Random pinning in a harmonic nbo net: the zero-point energy

Atoms of mass 1 on the infinite nbo net (the face and edge centres of a cubic lattice, with square-planar bonds) have one displacement x each. A site has 4 neighbours. A bond costs ½K(x_i − x_j)², with K = 1, and each site has a tether 2x². Independently, with probability 1/5, each tether has its stiffness multiplied by 9.
Bound the quantum ground-state energy per atom, e, with ħ = 1.

Bounds and ranges, including those in percent, are rounded outwards (lower ends down, upper ends up). Gaps and other percentages come from the printed bounds.

Let ξ = 1 or 9 be the factor on a tether's stiffness, so that ξ_k = ⟨ξᵏ⟩ = 2.6, 17, 146.6, 1313. With D the force-constant matrix in mass-weighted coordinates, e = ½ tr √D per atom. This is 1.402756 to 1.402757 if every ξ = 1, and 3.161288 to 3.161289 if every ξ = 9. It is jointly concave in the ξ's and, as a trace norm, jointly convex in their square roots. By Jensen's inequality, the uniform crystal with ξ = 2.6 gives e ≤ 1.893, and that with ξ = 1.96 = ⟨√ξ⟩² gives e ≥ 1.714. Raising one ξ lowers D^(−1/2), and with it the slope of e in any other, so e is also concave in the probability. Two pure domains thus give e ≥ 4/5 × 1.402756 + 1/5 × 3.161288 ≥ 1.754.

At most μ₀ = 1 mode per atom can have ω > 0. The moments μ_k = tr Dᵏ per atom are sums over closed walks on the atoms. Staying has the weight (4 + 4ξ)/m, and stepping along a bond −K/m. Using one tether j times brings a factor ξ_j:
μ₁ = 4 + 4ξ₁ = 14.4
μ₂ = 20 + 32ξ₁ + 16ξ₂ = 375.2
μ₃ = 112 + 240ξ₁ + 192ξ₂ + 64ξ₃ = 13382.4
μ₄ = 668 + 1792ξ₁ + 1792ξ₂ + 128ξ₁² + 1024ξ₃ + 256ξ₄ = 522902.88

Now 2e sums ω over the modes, and μ_k sums ω²ᵏ. By Hölder's inequality, e ≤ ½√(μ₀μ₁) ≤ 1.8974 and e ≥ ½√(μ₁³/μ₂) ≥ 1.4105. Polynomials that are nonnegative for ω ≥ 0 and have no odd power beyond ω, summed over the modes, do better:
(ω − 3)²(ω − 6)²(ω² + 18ω + 99) = ω⁶ − 108ω⁴ + 6075ω² − 26244ω + 32076 ≥ 0, so 52488e ≤ 32076μ₀ + 6075μ₁ − 108μ₂ + μ₃, or e ≤ 1.7608.
ω(ω − 3)²(ω − 6)²(11ω³ + 198ω² + 1251ω + 2916) = 11ω⁸ − 1026ω⁶ + 33291ω⁴ − 539460ω² + 944784ω ≥ 0, so 1889568e ≥ 539460μ₁ − 33291μ₂ + 1026μ₃ − 11μ₄, or e ≥ 1.7230.

Such polynomials with n double roots need the moments up to μ_2n, and the best roots are Gauss nodes. The moments are exact, from an expansion in the fluctuations of ξ with the listed number of terms.
n | μ_2n/μ_(2n−1) | terms | e ≥ | e ≤ | gap/upper bound | seconds from n − 1 to n
2 | 39.1 | 26 | 1.7425 | 1.7587 | 0.92% | 0.002
3 | 40.1 | 98 | 1.7508 | 1.7559 | 0.29% | 0.004
4 | 40.2 | 340 | 1.75522 | 1.75554 | 0.018% | 0.005
5 | 40.3 | 1152 | 1.755417 | 1.755505 | 0.0050% | 0.01
6 | 40.3 | 3866 | 1.755492 | 1.755502 | 0.00057% | 0.03
In all, 1.755492 ≤ e ≤ 1.755502.

The random mixture lies 0.058% to 0.060% above two pure domains. At other probabilities, with n = 10:
probability | μ₁ | μ₂ | e ≥ | e ≤ | excess over domains
0.1 | 11.2 | 221.6 | 1.579195 | 1.579196 | 0.037% to 0.038%
0.25 | 16 | 452 | 1.843603 | 1.843604 | 0.065% to 0.066%
0.5 | 24 | 836 | 2.283626 | 2.283627 | 0.070% to 0.071%
0.75 | 32 | 1220 | 2.722848 | 2.722849 | 0.043% to 0.044%
0.9 | 36.8 | 1450.4 | 2.986004 | 2.986005 | 0.019% to 0.020%